Glauber dynamics of the Ising model with mixed couplings in a field on the diamond chain

Every site of the diamond chain (each hub site has 4 slanted bonds; each side site has 2 slanted bonds and 1 vertical bond) has a spin + or −. A configuration's weight has a factor 2 per slanted bond with equal spins, 2/5 per vertical bond with equal spins and 5 per +. At rate 1 each site is redrawn given the rest. Bound the generator's least nonzero decay rate Δ, for all large periodic systems whose length is a multiple of 6 cells.

All bounds and ranges are rounded outwards (lower limits down, upper ones up). The percentage width comes from the printed bounds.

Dobrushin's bound. A one-site difference between two coupled copies heals at rate 1. It spreads to a neighbour no faster than its influence, the total variation by which it changes that neighbour's law. So Δ ≥ 1 − Σ influence. Throughout, outside neighbours are treated as independent, even if shared or adjacent, which only adds cases. A site's law, as one neighbour (the partner) changes, with one row for each value of its odds:
other neighbours | odds +:− without the partner | P(+) if the partner is +, − | influence
hub site, slanted bond:
slanted +++ | 40:1 | 80/81, 20/21 | 20/567
slanted ++− | 10:1 | 20/21, 5/6 | 5/42
slanted +−− | 5:2 | 5/6, 5/9 | 5/18
slanted −−− | 5:8 | 5/9, 5/21 | 20/63
side site, slanted bond:
slanted +, vertical + | 4:1 | 8/9, 2/3 | 2/9
slanted +, vertical − | 25:1 | 50/51, 25/27 | 25/459
slanted −, vertical + | 1:1 | 2/3, 1/3 | 1/3
slanted −, vertical − | 25:4 | 25/27, 25/33 | 50/297
side site, vertical bond:
slanted ++ | 20:1 | 8/9, 50/51 | 14/153
slanted +− | 5:1 | 2/3, 25/27 | 7/27
slanted −− | 5:4 | 1/3, 25/33 | 14/33
Here weighting hub and side sites 7:6 multiplies each term by the neighbour's weight over the site's, and 1 − max((24/7)·1/3, (7/3)·20/63 + 1·14/33) is about −0.16, so it fails.

Pairs. Minus the generator is a sum H of projectors hₓ = 1 − (conditional average over site x), which commute unless adjacent, so H² ≥ H + Σ{h,h′} over bonds. Also {h,h′} ≥ −c(th + h′/t) for any t > 0, with c the two sites' maximal correlation given the rest. The largest distinct values:
bond | their odds without each other | joint weights | c²
slanted | 5:2, 4:1 | [[40,5], [8,4]] | 120²/(45·12·48·9) = 5/81
slanted | 5:2, 1:1 | [[10,5], [2,4]] | 30²/(15·6·12·9) = 5/54
slanted | 5:8, 4:1 | [[40,5], [32,16]] | 480²/(45·48·72·21) = 40/567
slanted | 5:8, 1:1 | [[10,5], [8,16]] | 120²/(15·24·18·21) = 20/189
vertical | 20:1, 5:4 | [[200,400], [25,8]] | 8400²/(600·33·225·408) = 196/5049
vertical | 5:1, 5:1 | [[50,25], [25,2]] | 525²/(75·27·75·27) = 49/729
vertical | 5:1, 5:4 | [[50,100], [25,8]] | 2100²/(150·33·75·108) = 98/891
vertical | 5:4, 5:4 | [[25,50], [50,16]] | 2100²/(75·66·75·66) = 196/1089
So c ≤ 0.3254 on slanted bonds and 14/33 on vertical bonds. Then weighting hub and side sites 7:6 multiplies each term by the neighbour's weight over the site's, and 1 − max((24/7)·0.3254, (7/3)·0.3254 + 1·14/33) is about −0.18, so it fails.

The coefficient of h may depend on the other sites, which h leaves alone. An exact check shows {h,h′} + ah + a′h′ ≥ 0 with these a, listed by the site's odds without its partner, for partner +, −:
hub site, slanted bond: 40:1 → 0.202, −0.056; 10:1 → 0.287, −0.01; 5:2 → 0.413, 0.111; 5:8 → 0.475, 0.202
side site, slanted bond: 4:1 → 0.359, 0.104; 25:1 → 0.267, −0.027; 1:1 → 0.48, 0.268; 25:4 → 0.236, 0.085
side site, vertical bond: 20:1 → 0.088, 0.273; 5:1 → 0.222, 0.597; 5:4 → 0.271, 0.636
Over its bonds, a site's a add up, for example, to −0.056 + 3·0.287 = 0.805 amid slanted +++− (hub); −2·0.01 + 2·0.413 = 0.806 amid slanted ++−− (hub); 3·0.111 + 0.475 = 0.808 amid slanted +−−− (hub); 2·0.359 + 0.088 = 0.806 amid slanted ++, vertical + (side); 0.104 + 0.48 + 0.222 = 0.806 amid slanted +−, vertical + (side); 2·0.268 + 0.271 = 0.807 amid slanted −−, vertical + (side); 2·0.085 + 0.636 = 0.806 amid slanted −−, vertical − (side). The largest possible sum is 0.808, so Δ ≥ 0.192.

Clusters. A semidefinite program shares the products in H² among the bonds and the connected sets of k sites, so that each set's Σb{h,h′} + Σah is ≥ 0 for every boundary. Then Δ ≥ 1 − Σa, summed over the sets that contain a site.
k | shapes | boundary cases | Δ ≥ (each a constant) | Δ ≥ (each a depends on the neighbours) | unknowns in the latter | seconds
2 | 2 | 22 | fails (≈ −0.16) | 0.195 | 22 | 0.02
3 | 3 | 81 | 0.358 | 0.647 | 76 | 0.1
4 | 3 | 148 | 0.464 | 0.706 | 114 | 0.9
5 | 5 | 364 | 0.624 | 0.735 | 189 | 17
Without the positive products of non-neighbours, k = 5 gives 0.666.

Upper bound. Δ ≤ ⟨H²⟩/⟨H⟩ for any test function. Take Σεₓuₓ, with u = 1, −1 on +, − and ε of one sign, of size 3:1 on hub and side sites. With dₓ = hₓuₓ, the ratio is 1 + 2Σ_bonds Re(ε*ε′)⟨dd′⟩/Σ_sites |ε|²⟨d²⟩. Each average lies between its extremes over all boundary conditions of a surrounding patch:
patch | ⟨d²⟩ hub | ⟨d²⟩ side | ⟨dd′⟩ slanted | ⟨dd′⟩ vertical | Δ ≤
6 sites (0.01 s) | 0.119 to 0.212 | 0.381 to 0.471 | −0.0442 to −0.0218 | 0.0413 to 0.0821 | 0.875
10 sites (0.02 s) | 0.122 to 0.133 | 0.386 to 0.39 | −0.0257 to −0.0225 | 0.0435 to 0.0451 | 0.773
14 sites (0.05 s) | 0.1229 to 0.1236 | 0.3865 to 0.3869 | −0.0229 to −0.0226 | 0.0435 to 0.0438 | 0.759
20 sites (1 s) | 0.12301 to 0.12303 | 0.386554 to 0.386563 | −0.022694 to −0.02269 | 0.043592 to 0.043596 | 0.757
Per cell, the last is 1 + (−24·0.02269 + 2·0.043596)/(9·0.12303 + 2·0.386563). So 0.735 ≤ Δ ≤ 0.757, a width of 2.9% of the upper bound.